OHe⁹⁺ at a bond length of 0.8: a moment bootstrap for the energy, and which identities to add

An electron moves around two fixed nuclei on the z axis: A, of charge 8, at z = −0.4, and B, of charge 2, at z = 0.4. Its distances are a from A and b from B. E is the ground-state energy. In atomic units, without the constant Coulomb energy between A and B,
  H = −∇²/2 + V, with V = −8/a − 2/b.
A large variational calculation gives E ≈ −34.5061 (computed), and the continuum starts at 0. The task is to prove a lower bound without a basis set.

Use the prolate spheroidal coordinates λ = 5(a + b)/4 and μ = 5(a − b)/4, and let p = λ² − μ², so that λ ≥ 1, −1 ≤ μ ≤ 1 and V = 15μ/p − 25λ/p. The lowest state is unique and has no nodes, so it is a function of λ and μ. With Δ = ∇²,
  |∇λ|² = 25(λ² − 1)/(4p), |∇μ|² = 25(1 − μ²)/(4p), ∇λ·∇μ = 0, Δλ = 25λ/(2p), Δμ = −25μ/(2p).

Let ψ be the lowest state, ⟨X⟩ the mean of X with weight |ψ|², and g = ∇ ln ψ. For any function f, ⟨f(H − E)⟩ = 0, which after integrating by parts reads
  ⟨f|g|²/2 + f(V − E) − Δf/4⟩ = 0.
For any vector field Y, integrating by parts gives
  ⟨Y·g + div Y/2⟩ = 0,
where div(h∇v) = ∇h·∇v + hΔv. Here Y and ∇f must stay bounded near the charges, have no jumps, and grow at most like a power, so that no boundary term is left. The bootstrap keeps a few of these identities, forgets that they come from a wave function, and allows any probability distribution of the configuration and of g that satisfies them. The bound is the lowest energy of any allowed distribution. An identity that this distribution already satisfies can't improve it alone. One that it violates may not either, if other distributions tie with it. To prove a bound, add the identities with multipliers, so that f and Y become sums. Completing the square in g gives
  ⟨f(V − E) − Δf/4 + div Y/2 − |Y|²/(2f)⟩ ≤ 0, provided that f ≥ 0.
So if the function in these brackets is nowhere negative with E₀ in place of E, then (E − E₀)⟨f⟩ ≥ 0, and E ≥ E₀. “Proved” means that this was verified rigorously for all configurations by Bernstein subdivision. Proved bounds are rounded down, and the gaps and their percentages come from the bounds and E as printed. Limits are for ε → 0⁺, and a vanishing probability can still add to a mean that is large there. The distributions are rounded, so they meet even the kept identities only to within about 3% of their terms.

Each round scans a list of 17 simple identities for single additions, taking each f with its matching Y. It also looks for groups, by adding all the identities up to some degree and, if they gain, dropping the least useful in turn. It sets aside additions that gain too little, are numerically doubtful, or would bring more than 6 new identities or 17 in all. Of the rest it keeps the one with the largest estimate of ln(old gap/new gap)/(n + 1), even if another has a better bound. Here n is the number of identities added, and the gap is to the computed E. Any other additions shown are picked afterwards, and only if their bounds are worse and don't nearly tie. The tests on the distributions also come afterwards, and play no part in the choice.

Start with (1) and (2):
  (1) f = 1: ⟨|g|²⟩/2 + 15⟨μ/p⟩ − 25⟨λ/p⟩ − E = 0.
  (2) Y = ∇λ: ⟨∇λ·g⟩ + 25⟨λ/p⟩/4 = 0.
With f = 1 and Y = 6.4∇λ, E ≥ −128 is proved, which leaves a gap of 93 to the computed E.
The allowed distribution with the lowest energy is about this one (computed), which no wave function has:
  probability 1 at λ = 1/ε + 1, μ = 0 (far away, in the midplane), with g = −6.4∇λ
  probability 13ε at λ = 1, μ = ε − 1 (at A), with g = −6.4∇λ

Round 1. Some of the candidate identities, tested on this distribution with E = −128:
  (3) Y = ∇μ: ⟨∇μ·g⟩ − 25⟨μ/p⟩/4 = 0.
    Here the left side is 0 + 40.6 ≈ 40.6.
  (4) Y = μ∇μ: ⟨μ∇μ·g⟩ + 25⟨1/p⟩/8 − 75⟨μ²/p⟩/8 = 0.
    Here the left side is 0 + 20.3 − 60.9 ≈ −40.6.
  (5) Y = λ∇μ: ⟨λ∇μ·g⟩ − 25⟨λμ/p⟩/4 = 0.
    Here the left side is 0 + 40.6 ≈ 40.6.
  (6) f = λ: ⟨λ|g|²⟩/2 − 25⟨λ/p⟩/8 − 25⟨λ²/p⟩ + 15⟨λμ/p⟩ − E⟨λ⟩ = 0.
    Here the left side tends to +∞.
  (7) Y = λ∇λ: ⟨λ∇λ·g⟩ + 75⟨λ²/p⟩/8 − 25⟨1/p⟩/8 = 0.
    Here the left side tends to −∞.
Adding identities to those kept so far would give (computed):
  (3) and (4): E ≥ −36
  (3): E ≥ −50
  (5): E ≥ −68
  (6) and (7): E ≥ −121
  (4): E ≥ −39
Keep (3) and (4). With f = 1 and Y = 3.28∇λ + (2.45 − 0.78μ)∇μ, E ≥ −35.53 is proved, which leaves a gap of 1.0.
The allowed distribution with the lowest energy is about this one (computed), which no wave function has:
  probability 0.962 at λ = 1.164, μ = −0.86 (0.12 from A), with g = −3.28∇λ − 3.12∇μ
  probability 0.038 at λ = 1.16, μ = 1 (on the axis, 0.064 from B), with g = −3.28∇λ − 1.67∇μ

Round 2. Some of the candidate identities, tested on this distribution with E = −35.53:
  (6) as above.
    Here the left side is 37.6 − 6.1 − 56.7 − 21.6 + 41.4 ≈ −5.4.
  (7) as above.
    Here the left side is −14.1 + 21.2 − 5.2 ≈ 1.9.
  (8) Y = μ∇λ: ⟨μ∇λ·g⟩ + 25⟨λμ/p⟩/4 = 0.
    Here the left side is 9.00 − 8.98 ≈ 0.02.
  (9) Y = μ²∇μ: ⟨μ²∇μ·g⟩ + 25⟨μ/p⟩/4 − 25⟨μ³/p⟩/2 = 0.
    Here the left side is −5.9 − 7.7 + 11.1 ≈ −2.5.
  (5) as above.
    Here the left side is −9.24 + 8.98 ≈ −0.26.
Adding identities to those kept so far would give (computed):
  (6) and (7): no gain (meaning under about 1% of what is left to gain)
  (8): no gain
  (9): E ≥ −34.71
  (5): no gain
Keep (9). With f = 1 and Y = 3.23∇λ + (2.767 − 0.78μ − 0.37μ²)∇μ, E ≥ −34.72 is proved, which leaves a gap of 0.21.
The allowed distribution with the lowest energy is about this one (computed), which no wave function has:
  probability 0.754 at λ = 1.168, μ = −0.73 (0.18 from A), with g = −3.23∇λ − 3.14∇μ
  probability 0.24 at λ = 1.165, μ = −1 (on the axis, 0.066 from A), with g = −3.23∇λ − 3.18∇μ
  probability 0.006 at λ = 1.16, μ = 1 (on the axis, 0.064 from B), with g = −3.23∇λ − 1.62∇μ

Round 3. Some of the candidate identities, tested on this distribution with E = −34.72:
  (10) Y = μ²∇λ: ⟨μ²∇λ·g⟩ + 25⟨λμ²/p⟩/4 = 0.
    Here the left side is −8.52 + 8.55 ≈ 0.03.
  (5) as above.
    Here the left side is −9.71 + 9.60 ≈ −0.11.
  (11) f = μ³: ⟨μ³|g|²⟩/2 − 75⟨μ/p⟩/8 + 75⟨μ³/p⟩/4 − 25⟨λμ³/p⟩ + 15⟨μ⁴/p⟩ − E⟨μ³⟩ = 0.
    Here the left side is −16.9 + 12.3 − 18.9 + 29.4 + 14.2 − 18.3 ≈ 1.8.
  (12) Y = μ³∇λ: ⟨μ³∇λ·g⟩ + 25⟨λμ³/p⟩/4 = 0.
    Here the left side is 7.32 − 7.34 ≈ −0.02.
  (13) f = μ: ⟨μ|g|²⟩/2 + 25⟨μ/p⟩/8 − 25⟨λμ/p⟩ + 15⟨μ²/p⟩ − E⟨μ⟩ = 0.
    Here the left side is −25.0 − 4.1 + 38.4 + 17.6 − 27.2 ≈ −0.3.
  (8) as above.
    Here the left side is 9.59 − 9.60 ≈ −0.01.
Adding identities to those kept so far would give (computed):
  (10): no gain
  (5): no gain
  (11) and (12): E ≥ −34.611
  (8) and (13): E ≥ −34.667
  (8): no gain
Keep (11) and (12). Leaving one of them out would give, for example (computed):
  (11) alone: E ≥ −34.708
  (12) alone: no gain
With f = 1 + 0.062μ³ and Y = (3.227 + 0.2μ³)∇λ + (2.9187 − 0.64μ − 0.48μ²)∇μ, E ≥ −34.613 is proved, which leaves a gap of 0.11.
The allowed distribution with the lowest energy is about this one (computed), which no wave function has:
  probability 0.62 at λ = 1.167, μ = −0.93 (0.095 from A), with g = −3.23∇λ − 3.26∇μ
  probability 0.38 at λ = 1.167, μ = −0.57 (0.24 from A), with g = −3.23∇λ − 3.16∇μ

Round 4. Some of the candidate identities, tested on this distribution with E = −34.613:
  (14) f = λ²: ⟨λ²|g|²⟩/2 + 25⟨1/p⟩/8 − 75⟨λ²/p⟩/8 − 25⟨λ³/p⟩ + 15⟨λ²μ/p⟩ − E⟨λ²⟩ = 0.
    Here the left side is 44.1 + 5.0 − 20.6 − 64.1 − 28.0 + 47.1 ≈ −16.5.
  (13) as above.
    Here the left side is −25.8 − 4.3 + 39.9 + 18.0 − 27.5 ≈ 0.3.
  (8) as above.
    Here the left side is 10.0 − 10.0 ≈ 0.0.
  (6) as above.
    Here the left side is 37.8 − 5.9 − 55.0 − 24.0 + 40.4 ≈ −6.7.
  (7) as above.
    Here the left side is −13.8 + 20.6 − 5.0 ≈ 1.8.
Adding identities to those kept so far would give (computed):
  (8) and (13): E ≥ −34.603
  (6) and (7): E ≥ −34.610
  (7) and (14): E ≥ −34.541
Keep (7) and (14). Leaving one of them out would give, for example (computed):
  (14) alone: no gain
With f = 1 + 0.005λ² + 0.072μ³ and Y = (3.1707 + 0.084λ + 0.25μ³)∇λ + (2.9055 − 0.73μ − 0.555μ²)∇μ, E ≥ −34.542 is proved, which leaves a gap of 0.036.
The allowed distribution with the lowest energy is about this one (computed), which no wave function has:
  probability 0.517 at λ = 1.141, μ = −0.93 (0.084 from A), with g = −3.23∇λ − 3.27∇μ
  probability 0.3 at λ = 1.073, μ = −0.57 (0.20 from A), with g = −3.24∇λ − 3.17∇μ
  probability 0.16 at λ = 1.7, μ = −0.91 (0.32 from A), with g = −3.25∇λ − 3.24∇μ
  probability 0.023 at λ = 2.5, μ = 1 (on the axis, 0.60 from B), with g = −3.29∇λ − 1.47∇μ

Round 5. Some of the candidate identities, tested on this distribution with E = −34.542:
  (13) as above.
    Here the left side is −25.2 − 4.3 + 39.7 + 18.1 − 26.7 ≈ 1.6.
  (8) as above.
    Here the left side is 9.58 − 9.92 ≈ −0.34.
  (6) as above.
    Here the left side is 40.5 − 5.9 − 55.2 − 23.8 + 42.9 ≈ −1.5.
Adding identities to those kept so far would give (computed):
  (6): E ≥ −34.536
  (6), (8) and (13): E ≥ −34.526
Keep (6), (8) and (13). Leaving one of them out would give, for example (computed):
  (8) and (13) alone: E ≥ −34.531
  (6) and (13) alone: E ≥ −34.535
With f = 1 − 0.012λ − 0.152μ + 0.006λ² + 0.053μ³ and Y = (3.1393 + 0.0595λ − 0.5μ + 0.18μ³)∇λ + (2.8506 − 1.02μ − 0.39μ²)∇μ, E ≥ −34.5265 is proved, which leaves a gap of 0.020.
The allowed distribution with the lowest energy is about this one (computed), which no wave function has:
  probability 0.377 at λ = 1.093, μ = −0.92 (0.069 from A), with g = −3.23∇λ − 3.17∇μ
  probability 0.34 at λ = 1.143, μ = −0.54 (0.24 from A), with g = −3.23∇λ − 3.08∇μ
  probability 0.28 at λ = 1.6, μ = −0.91 (0.28 from A), with g = −3.25∇λ − 3.16∇μ
  probability 0.003 at λ = 2, μ = 1 (on the axis, 0.40 from B), with g = −3.26∇λ − 1.6∇μ
  probability 0.004ε at λ = 1 + ε, μ = 1 (at B), with g = −3.22∇λ − 1.61∇μ

Round 6. Some of the candidate identities, tested on this distribution with E = −34.5265:
  (5) as above.
    Here the left side is −9.70 + 9.54 ≈ −0.16.
  (15) f = μ²: ⟨μ²|g|²⟩/2 − 25⟨1/p⟩/8 + 75⟨μ²/p⟩/8 − 25⟨λμ²/p⟩ + 15⟨μ³/p⟩ − E⟨μ²⟩ = 0.
    Here the left side is 21.0 − 4.9 + 10.8 − 33.3 − 15.2 + 22.5 ≈ 0.9.
  (10) as above.
    Here the left side is −8.51 + 8.32 ≈ −0.19.
Adding identities to those kept so far would give (computed):
  (5): no gain
  (10) and (15): E ≥ −34.5144
Keep (10) and (15). Leaving one of them out would give, for example (computed):
  (15) alone: E ≥ −34.5250
  (10) alone: E ≥ −34.5247
With f = 1 − 0.003λ − 0.386μ + 0.0066λ² − 0.24μ² + 0.01555μ³ and Y = (3.15375 + 0.097λ − 1.25μ − 0.8μ² + 0.05μ³)∇λ + (2.82618 − 1.785μ − 0.928μ²)∇μ, E ≥ −34.5146 is proved, which leaves a gap of 0.0085.
One more round was tried, but did not end in a better proved bound.

With 14 identities, the gap is 0.0091% of the first one, and 0.025% of the binding energy.